The best shape of cluster for the two-orbital Kanamori model on the square lattice at n = 2

Spin-½ electrons move on an infinite two-dimensional lattice. Each site i also has a second orbital, labelled i′. The bond vectors, in the lattice basis, are (1,0), (0,1). Each site has four bonds.

  H = Σ_bonds [−t T_ij − t′ T_i′j′] + Σ_sites [(U/2) q_i² + (U₂/2) q_i′² + ε′ q_i′ + U′ q_i q_i′ − J_H(2 S_i·S_i′ + (1/2) q_i q_i′ − P_ii′)],

with T_ij = Σ_σ (c†_iσ c_jσ + h.c.), q_i = n_i − 1, S_i the spin at i and P_ij = c†_i↑ c†_i↓ c_j↓ c_j↑ + h.c. Here t = 1, t′ = 0.5, U = 6, U₂ = 6, ε′ = 2, U′ = 4.8 and J_H = 0.6. There are n = 2 electrons per site, and e is the ground-state energy per site.

Which of these clusters of four sites gives the highest lower bound on e? Sites are named by position, so 10 is the site at (1,0).
  (a) 01 02 10 11
  (b) 00 01 02 11
  (c) 00 01 10 11

Bounds are rounded outwards (lower ones down, upper ones up). Gaps come from the printed numbers.

Averaging a ground state over the lattice's symmetries keeps its energy and gives equivalent terms equal means. So if a cluster operator h has the same total coefficient, for each type of term, as one cell of H − μ Σ (q_i + q_i′), then e = ⟨h⟩, which is at least the lowest level λ of h over all sectors of particle number and Sᶻ. Each bound has its own best μ, and a cluster's means refer to a mixture of the lowest states of h with the right density. A cell has two bonds, so with the sites numbered as listed, equal weights are:
cluster | bonds | shape | weight of a bond | of a site
(a) | 12 14 34 | path | 2/3 | 1/4
(b) | 12 23 24 | star | 2/3 | 1/4
(c) | 12 13 24 34 | 4-ring | 1/2 | 1/4

Upper bounds come from trial states. Uncorrelated sites, filled at random so as to minimize just the on-site terms, have energy about −0.5881. A Hartree–Fock state in a doubled cell (local spins up to 0.34 per orbital, hardly any net spin) gives e ≤ −1.0013. Separate strips holding 4/5 of the bonds, in matrix-product states of bond dimension 120, give e ≤ −0.9812. A gap is the distance from a lower bound to −1.0013, relative to the energy −0.5881 + 1.0013 = 0.4132 gained over the uncorrelated sites.

Each bound is at its best μ. N lists the particle numbers in one optimal mixture, with uncertified probabilities.
cluster | equal weights | optimized weights | gap | N | seconds
(a) | −2.5981 | −2.3386 | 324% | 8 | 9
(b) | −2.4424 | −2.0346 | 250% | 8 | 13
(c) | −2.0134 | −2.0134 | 245% | 8 | 3

Cluster (c) is best either way. Here a cluster with more bonds always gives the better optimized bound. Reweighting helps (b) most, by 0.4078.

The weights of (a), at μ = 1.01, round to
  h = −1.04(T_12 + T_34)/2 − 0.96 T_14 − 0.53(T_1′2′ + T_3′4′)/2 − 0.47 T_1′4′ + 0.53(P_11′ + P_44′)/2 + 0.07(P_22′ + P_33′)/2 − 1.23(S_1·S_1′ + S_4·S_4′)/2 + 0.03(S_2·S_2′ + S_3·S_3′)/2 + 2.59(q_1² + q_4²)/2 + 0.41(q_2² + q_3²)/2 + 2.55(q_1′² + q_4′²)/2 + 0.45(q_2′² + q_3′²)/2 + 4.16(q_1 q_1′ + q_4 q_4′)/2 + 0.34(q_2 q_2′ + q_3 q_3′)/2 + 0.67(q_1′ + q_4′)/2 + 0.32(q_2′ + q_3′)/2 − 0.71(q_1 + q_4)/2 − 0.3(q_2 + q_3)/2.
With 0, 1, 2, … electrons the lowest levels are about 10.52, 5.77, 1.88, 0.10, −0.88, −1.60, −2.20, −2.322, −2.339, −2.26, −2.05, −1.50, −0.87, 0.55, 2.74, 6.30, 10.48. The proved minimum gives e ≥ −2.3391. A separate certificate, not shown, has less rounded coefficients, and its own minimum over all particle numbers gives −2.3386.

The weights of (b), at μ = 0.81, round to
  h = −2(T_12 + T_23 + T_24)/3 − (T_1′2′ + T_2′3′ + T_2′4′)/3 + 0.15(P_11′ + P_33′ + P_44′)/3 + 0.45 P_22′ + 0.03(S_1·S_1′ + S_3·S_3′ + S_4·S_4′)/3 − 1.23 S_2·S_2′ + 0.91(q_1² + q_3² + q_4²)/3 + 2.09 q_2² + 1.04(q_1′² + q_3′² + q_4′²)/3 + 1.96 q_2′² + 1.13(q_1 q_1′ + q_3 q_3′ + q_4 q_4′)/3 + 3.37 q_2 q_2′ + 0.63(q_1′ + q_3′ + q_4′)/3 + 0.56 q_2′ − 0.03(q_1 + q_3 + q_4)/3 − 0.78 q_2.
The levels are about 10.12, 3.65, 0.59, −0.32, −1.00, −1.51, −1.92, −2.025, −2.036, −1.87, −1.60, −0.92, −0.18, 1.02, 2.47, 4.92, 10.88. The proved minimum gives e ≥ −2.0356. A separate certificate with less rounded coefficients gives −2.0346.

For (c) the weights, at μ = 0, round to
  h = −2(T_12 + T_13 + T_24 + T_34)/4 − (T_1′2′ + T_1′3′ + T_2′4′ + T_3′4′)/4 + 0.6(P_11′ + P_22′ + P_33′ + P_44′)/4 − 1.2(S_1·S_1′ + S_2·S_2′ + S_3·S_3′ + S_4·S_4′)/4 + 3(q_1² + q_2² + q_3² + q_4²)/4 + 3(q_1′² + q_2′² + q_3′² + q_4′²)/4 + 4.5(q_1 q_1′ + q_2 q_2′ + q_3 q_3′ + q_4 q_4′)/4 + 2(q_1′ + q_2′ + q_3′ + q_4′)/4.
The levels are about 8.50, 5.62, 2.99, 1.40, −0.21, −1.05, −1.68, −1.93, −2.013, −1.44, −0.75, 0.69, 2.30, 4.46, 6.93, 9.62, 12.50. The proved minimum gives e ≥ −2.0134.

The gap 1.0121 of (c) splits among the terms of H by the difference of their uncertified means:
term | coefficient per site | mean in the bound | in the best trial state | part of the gap
T_ij | −2 | 0.8714 | 0.4456 | 0.8516
T_i′j′ | −1 | 0.8331 | 0.3126 | 0.5205
q_i² | 3 | 0.5665 | 0.3536 | −0.6387
q_i′² | 3 | 0.5411 | 0.3002 | −0.7227
q_i q_i′ | 4.5 | −0.3753 | −0.2346 | 0.6332
S_i·S_i′ | −1.2 | 0.0382 | 0.1443 | −0.1273
P_ii′ | 0.6 | −0.0938 | −0.1079 | −0.0085
q_i′ | 2 | −0.4845 | −0.2325 | 0.5040

Two shapes can share H, each adding its own λ. Pairing (c) with (b) gives −2.0059. No other pair was tried.

Result: −2.0059 ≤ e ≤ −1.0013, a gap of 243%. The lower bound comes from pairing (c) with (b), by a separate certificate that is not shown.

With U, U₂, U′ and J_H tripled, the optimized bounds become (a) −1.5634, (b) −1.3688 and (c) −1.5199, so now (b) is best.